Free energy of the hard-core lattice gas on the medial trellis lattice

The infinite medial trellis lattice has sites A to E in each cell (x,y). The bonds are A–B, A–B(1,0), A–D(1,−1), A–E(0,−1), B–C, B–C(−1,0), C–D, C–E, D–E, D–E(−1,0) and their translates, where a bare letter means cell 0. Each site holds n = 0 or 1 particles. The Boltzmann weight has a factor (1 − nᵢnⱼ) for each bond and (3/2)^nᵢ for each site. Z sums these weights on a box of N sites with free boundaries. Bound p = lim (ln Z)/N, which is −βf per site.

Bounds are rounded outwards (lower ones down, upper ones up). Gaps and percentages come from the printed numbers.

Give the states 0, 1 independent probabilities (1, 0) on A, C and D; (2/5, 3/5) on B and E, which breaks no exclusion. By Gibbs–Bogoliubov, p is at least any state's entropy plus its mean log weight, here 0.2692 + (6/25) ln(3/2), so p ≥ 0.3665.

Order the sites by y, then x, then letter, and write the weight as a product of one factor W per site, which depends on that site and on a few earlier ones, its shield. Summing over the last site turns its W into a number R(shield), and so on backwards, so each site multiplies Z by between min R and max R. Moving a positive factor from some sites in one W to their translates in another leaves p unchanged, and can make R more even. Each site is numbered 0, and its shield 1, 2, … is the first k of its list, but always includes those before the semicolon, with which it interacts.
A: D(1,−1), E(0,−1); A(−1,0), C(−1,0), D(2,−1), E(1,−1), E(−1,0), D(3,−1), E(2,−1), D(4,−1)
B: A, C(−1,0), A(−1,0); E(−1,0), D(2,−1), E(1,−1), D(3,−1), E(2,−1), D(−1,0), E(−2,0)
C: B; E(−1,0), A, D(2,−1), E(1,−1), D(3,−1), E(2,−1), D(−1,0), E(−2,0), D(4,−1)
D: C, E(−1,0); D(−1,0), E(−2,0), A, D(2,−1), E(1,−1), D(−2,0), E(−3,0), D(3,−1)
E: D, C; A, E(−1,0), D(2,−1), E(1,−1), D(3,−1), E(2,−1), D(−1,0), E(−2,0)
States that break an exclusion within the shield cannot occur, and are left out.

With nothing moved, only the sites that interact with site 0 matter.
A: With the exclusion already obeyed on 1–2, W = (1 − n₀n₁)(1 − n₀n₂) · (3/2)^n₀, so R(00) = 1 + 3/2 = 5/2, R(01) = R(10) = 1.
B: W = (1 − n₀n₁)(1 − n₀n₂)(1 − n₀n₃) · (3/2)^n₀, so R(000) = 1 + 3/2 = 5/2, and otherwise R = 1.
C: W = (1 − n₀n₁) · (3/2)^n₀, so R(0) = 1 + 3/2 = 5/2, R(1) = 1.
D: W = (1 − n₀n₁)(1 − n₀n₂) · (3/2)^n₀, so R(00) = 1 + 3/2 = 5/2, R(01) = R(10) = R(11) = 1.
E: With the exclusion already obeyed on 1–2, W = (1 − n₀n₁)(1 − n₀n₂) · (3/2)^n₀, so R(00) = 1 + 3/2 = 5/2, R(01) = R(10) = 1.
Hence 1 × 1 × 1 × 1 × 1 ≤ e^(5p) ≤ 5/2 × 5/2 × 5/2 × 5/2 × 5/2, and 0.000 ≤ p ≤ 0.917.

At k = 1, move factors from 1 of A to 0 of D; 2 of A to 0 of E; 1 of C to 0 of B; 1 of D to 0 of C; 2 of D to 0 of E; 2 of E to 0 of C and 1 of E to 0 of D.
A: With the exclusion already obeyed on 1–2, W = (1 − n₀n₁)(1 − n₀n₂) · (3/2)^n₀ · (5/2)^(n₁ + n₂), and R = 1 + 3/2 = 5/2 always.
B: W = (1 − n₀n₁)(1 − n₀n₂)(1 − n₀n₃) · (3/2)^n₀ · (5/9)^n₀, so R(000) = 1 + 5/6 = 11/6, and otherwise R = 1.
C: W = (1 − n₀n₁) · (9/5)^n₁ · (5/6)^n₀, so R(0) = 1 + 5/6 = 11/6, R(1) = 9/5.
D: W = (1 − n₀n₁)(1 − n₀n₂) · (2/5)^n₀ · (6/5)^(n₁ + n₂), so R(00) = 1 + 2/5 = 7/5, R(01) = R(10) = 6/5, R(11) = 36/25.
E: With the exclusion already obeyed on 1–2, W = (1 − n₀n₁)(1 − n₀n₂) · (3/2)^(n₀ + n₁ + n₂) · (2/5)^n₀ · (5/6)^n₀, and R = 1 + 1/2 = 3/2 always.
Hence 5/2 × 1 × 9/5 × 6/5 × 3/2 ≤ e^(5p) ≤ 5/2 × 11/6 × 11/6 × 36/25 × 3/2, and 0.418 ≤ p ≤ 0.580.

Next, arbitrary moved factors are optimized for each side separately, the lower one by a local search. The upper bound is then the Markov entropy decomposition, which replaces the entropy per site by that of a site given its shield. Gaps are relative to Δ ≈ 0.483, the midpoint of the best bounds.
k | shield states | p ≥ | p ≤ | gap/Δ | time
1 | 20 | 0.463 | 0.536 | 15% | 0.1 s
2 | 22 | 0.463 | 0.525 | 13% | 0.1 s
3 | 32 | 0.468 | 0.507 | 8.1% | 0.2 s
4 | 56 | 0.471 | 0.495 | 5.0% | 0.2 s
6 | 174 | 0.4792 | 0.4872 | 1.7% | 0.3 s
8 | 440 | 0.4809 | 0.4844 | 0.72% | 0.6 s
10 | 1,236 | 0.4820 | 0.4834 | 0.29% | 3 s

The Bethe approximation, 0.4942, lies 2.2% of Δ above the best upper bound. At k = 8, the upper bound is 0.917 with nothing moved, 0.5355 with one-site factors, 0.4942 with pairs and 0.4844 with triples, as with all factors.

The local distribution that attains the k = 10 upper bound has, uncertified, ⟨nᵢ⟩ = 0.233, against 0.240 in the product state. With the weight (3/2)^(nᵢ) changed to w^(nᵢ), w = 15/11 gives p ≤ 0.4615 and w = 33/20 gives p ≤ 0.5058. As p is convex in ln w, with slope ⟨nᵢ⟩, chords to p ≥ 0.4820 prove 0.215 ≤ ⟨nᵢ⟩ ≤ 0.250, averaged over sites. For the entropy s = p − ⟨nᵢ⟩ ln(3/2) that means 0.380 ≤ s ≤ 0.397, out of ln 2 = 0.693.